An entropy bound for a polygonal well

(a) A particle in the plane has H = −∇² + N² (ħ²/2m = 1), where N = max[y − 3x, −x − 3y, 2x, 2y, 2y − x]. Enclose its lowest energy E₀.
(b) As in (a), with N = max[y − 3x, −x − 3y, 4x, 2y, 2y − x].
(c) As in (a), with N = max[y − 3x, −x − 3y, 6x, 2y, 2y − x].

Bounds are rounded outwards (lower ones down, upper ones up). Percentage gaps come from the rounded numbers as printed.

(a) Cut the polygon N ≤ 1 into triangles from the origin. The polygon's sides are
  y − 3x = 1 from (−1/5, 2/5) to (−2/5, −1/5): area 1/10, |∇N|² = 10
  −x − 3y = 1 from (−2/5, −1/5) to (1/2, −1/2): area 3/20, |∇N|² = 10
  2x = 1 from (1/2, −1/2) to (1/2, 1/2): area 1/4, |∇N|² = 4
  2y = 1 from (1/2, 1/2) to (0, 1/2): area 1/8, |∇N|² = 4
  2y − x = 1 from (0, 1/2) to (−1/5, 2/5): area 1/20, |∇N|² = 5
So its area is A = 1/10 + 3/20 + 1/4 + 1/8 + 1/20 = 27/40, and |∇N|² has the mean μ = (1 + 3/2 + 1 + 1/2 + 1/4)/(27/40) = 170/27.

The logarithmic Sobolev inequality and Gibbs's principle give βE₀ ≥ 2 + ln(πβ/Z) for every β > 0, where Z = ∫exp(−βN²) = A/β. The best β makes the right side 2. The logarithmic Sobolev bound is E₀ ≥ 2√(π/A) = 2√(40π/27) = 4√30·√π/9 > 4.31.

The state exp(−aN²/2) has the energy μa + 1/a. The best width of the trial state gives E₀ ≤ 2√μ = 2√(170/27) = 2√510/9 < 5.02.

So 4.31 ≤ E₀ ≤ 5.02, a gap of 14% of the upper bound. A grid gives about 4.44 (uncertified).

(b) The polygon's sides are
  y − 3x = 1 from (−1/5, 2/5) to (−2/5, −1/5): area 1/10, |∇N|² = 10
  −x − 3y = 1 from (−2/5, −1/5) to (1/4, −5/12): area 13/120, |∇N|² = 10
  4x = 1 from (1/4, −5/12) to (1/4, 1/2): area 11/96, |∇N|² = 16
  2y = 1 from (1/4, 1/2) to (0, 1/2): area 1/16, |∇N|² = 4
  2y − x = 1 from (0, 1/2) to (−1/5, 2/5): area 1/20, |∇N|² = 5
So its area is A = 1/10 + 13/120 + 11/96 + 1/16 + 1/20 = 209/480, and |∇N|² has the mean μ = (1 + 13/12 + 11/6 + 1/4 + 1/4)/(209/480) = 2120/209.

The logarithmic Sobolev bound is E₀ ≥ 2√(π/A) = 2√(480π/209) = 8√6270·√π/209 > 5.37.

The best width of the trial state gives E₀ ≤ 2√μ = 2√(2120/209) = 4√110770/209 < 6.37.

So 5.37 ≤ E₀ ≤ 6.37, a gap of 16% of the upper bound. A grid gives about 5.61 (uncertified).

(c) The polygon's sides are
  y − 3x = 1 from (−1/5, 2/5) to (−2/5, −1/5): area 1/10, |∇N|² = 10
  −x − 3y = 1 from (−2/5, −1/5) to (1/6, −7/18): area 17/180, |∇N|² = 10
  6x = 1 from (1/6, −7/18) to (1/6, 1/2): area 2/27, |∇N|² = 36
  2y = 1 from (1/6, 1/2) to (0, 1/2): area 1/24, |∇N|² = 4
  2y − x = 1 from (0, 1/2) to (−1/5, 2/5): area 1/20, |∇N|² = 5
So its area is A = 1/10 + 17/180 + 2/27 + 1/24 + 1/20 = 389/1080, and |∇N|² has the mean μ = (1 + 17/18 + 8/3 + 1/6 + 1/4)/(389/1080) = 5430/389.

The logarithmic Sobolev bound is E₀ ≥ 2√(π/A) = 2√(1080π/389) = 12√11670·√π/389 > 5.90.

The best width of the trial state gives E₀ ≤ 2√μ = 2√(5430/389) = 2√2112270/389 < 7.48.

So 5.90 ≤ E₀ ≤ 7.48, a gap of 21% of the upper bound. A grid gives about 6.32 (uncertified).